Quantum free energy of scalar vibrations on the trellis lattice with two types of bond at T = 1/8

The infinite trellis lattice has sites A and B in each cell (r₁,r₂). With a bare letter meaning cell 0, the bonds of type 1 are the translates of A–A(1,0), A–B(0,−1) and B–B(1,0); those of type 2 are the translates of A–B and A–B(−1,0). Each site has one displacement u, with mass 2 on A and 1 on B and a pinning energy (1/2)u². Bonds have energy ½κ(u − u′)², with κ = 1 on type 1 and 2 on type 2. With ħ and Boltzmann's constant 1, bound W, the excess of the quantum over the classical free energy per mode.

Bounds are rounded outwards (lower ones down, upper ones up), and the gaps between them come from the printed numbers.

W is the mean of g = T ln(sinh y/y), y = 4√x, over the eigenvalues x = ω² of D, the matrix of force constants with each row divided by the mass of its site. As a sum of T ln(1 + x/ν²) over Matsubara frequencies ν, g(x) has derivatives of alternating sign. The absolute entries of D map the site weights (2, 5) to (45/2, 60), at most 12 times as much, so x ≤ 12, and pinning gives x ≥ 1/2.

Site A has two springs of 2 to mass 1, two springs of 1 to mass 2 and one spring of 1 to mass 1, so Dᵢᵢ = 4 and (D²)ᵢᵢ = 4² + 2×2 + 2×1/4 + 1/2 = 21.
Site B has two springs of 2 to mass 2, one spring of 1 to mass 2 and two springs of 1 to mass 1, so Dᵢᵢ = 8 and (D²)ᵢᵢ = 8² + 2×2 + 1/2 + 2×1 = 141/2.

For k = 0, 1, …, the moments mₖ = ⟨xᵏ⟩ begin 1, 6, 183/4, 387, 54959/16, 62547/2, 9253521/32, 21620493/8. The means of (12 − x)xᵏ begin 6, 105/4, 162, 19345/16, 39783/4, 2755503/32. Those of (x − 1/2)xᵏ begin 11/2, 171/4, 2913/8, 51863/16, 945793/32, 8753145/32, and with both factors 93/4, 1191/8, 18049/16, 298919/32.

A Gauss, Radau or Lobatto rule replaces the spectrum by a few weighted nodes with the same moments up to order K, fixing none, one or both ends of x's range as nodes. The others are the roots of a polynomial that is orthogonal under the weight which vanishes at those ends. The rule integrates a Hermite interpolant of g, whose remainder has one sign, so rules with a node at 1/2 give lower bounds and the others upper bounds.
K = 1: Lobatto gives (12/23) g(1/2) + (11/23) g(12) ≈ 0.071 + 0.630, so W ≥ 0.701.
   Gauss gives g(6), so W ≤ 0.853.
K = 2: Radau gives (39/160) g(1/2) + (121/160) g(171/22) ≈ 0.03327 + 0.76070, so W ≥ 0.793.
   Radau gives (48/61) g(35/8) + (13/61) g(12) ≈ 0.546 + 0.281, so W ≤ 0.827.
K = 3: Lobatto gives (503/2806) g(1/2) + 0.7037 g(397/62) + (934/7981) g(12) ≈ 0.024 + 0.626 + 0.154, so W ≥ 0.804.
   Gauss, from the roots of 52x² − 600x + 1221, gives 0.4631 g((150 − 47√3)/26) + 0.5369 g((150 + 47√3)/26) ≈ 0.228 + 0.588, so W ≤ 0.816.
K = 4: Radau, from the roots of 2802x² − 36185x + 95751, gives 0.08719 g(1/2) + 0.4450 g(3.715) + 0.4678 g(9.199) ≈ 0.0119 + 0.2767 + 0.5229, so W ≥ 0.8115.
   Radau, from the roots of 6036x² − 64040x + 117203, gives 0.4088 g(2.351) + 0.5494 g(8.258) + 0.04181 g(12) ≈ 0.1853 + 0.5741 + 0.0551, so W ≤ 0.8145.
K = 5: Lobatto, from the roots of 130038x² − 1575777x + 3780766, gives 0.06860 g(1/2) + 0.4182 g(3.296) + 0.49435 g(8.8223) + 0.01885 g(12) ≈ 0.0094 + 0.2397 + 0.5384 + 0.0248, so W ≥ 0.8123.
   Gauss, from the roots of 54660x³ − 906876x² + 4224655x − 5011773, gives 0.2806 g(1.818) + 0.3164 g(5.354) + 0.4030 g(9.419) ≈ 0.1058 + 0.2506 + 0.4572, so W ≤ 0.8136.

Gaps are relative to the last row's midpoint, W ≈ 0.813, and some odd K are skipped.
K | W ≥ | W ≤ | gap/W
6 | 0.81289 | 0.81339 | 0.062%
7 | 0.81303 | 0.81326 | 0.028%
8 | 0.813163 | 0.813237 | 0.0091%
10 | 0.813191 | 0.813207 | 0.0020%
12 | 0.8131994 | 0.8132023 | 0.00036%
14 | 0.81320059 | 0.81320117 | 7.1×10⁻⁵%
These rules and 20 exact moments took 0.08 s. The Wigner–Kirkwood series begins 2 − 122/15 + 22016/315 − 3517376/4725 ≈ −680.7, with growing terms. Over a range of T, K = 8 gives:
T | W ≥ | W ≤
1/2 | 0.414674 | 0.414675
1/4 | 0.626352 | 0.626359
1/8 | 0.813163 | 0.813237
1/16 | 0.94961 | 0.94979
1/32 | 1.03950 | 1.03972

Doubling the mass of every A changes the moments to 1, 5, 597/16, 2515/8, 706147/256, …, and K = 14 then gives 0.6947842 ≤ W′ ≤ 0.6947855. The reduced isotopic partition-function ratio r per A has ln r = 2(W − W′)/T, so 1.894641 ≤ ln r ≤ 1.894672, where Bigeleisen and Mayer's first-order formula gives 5.33.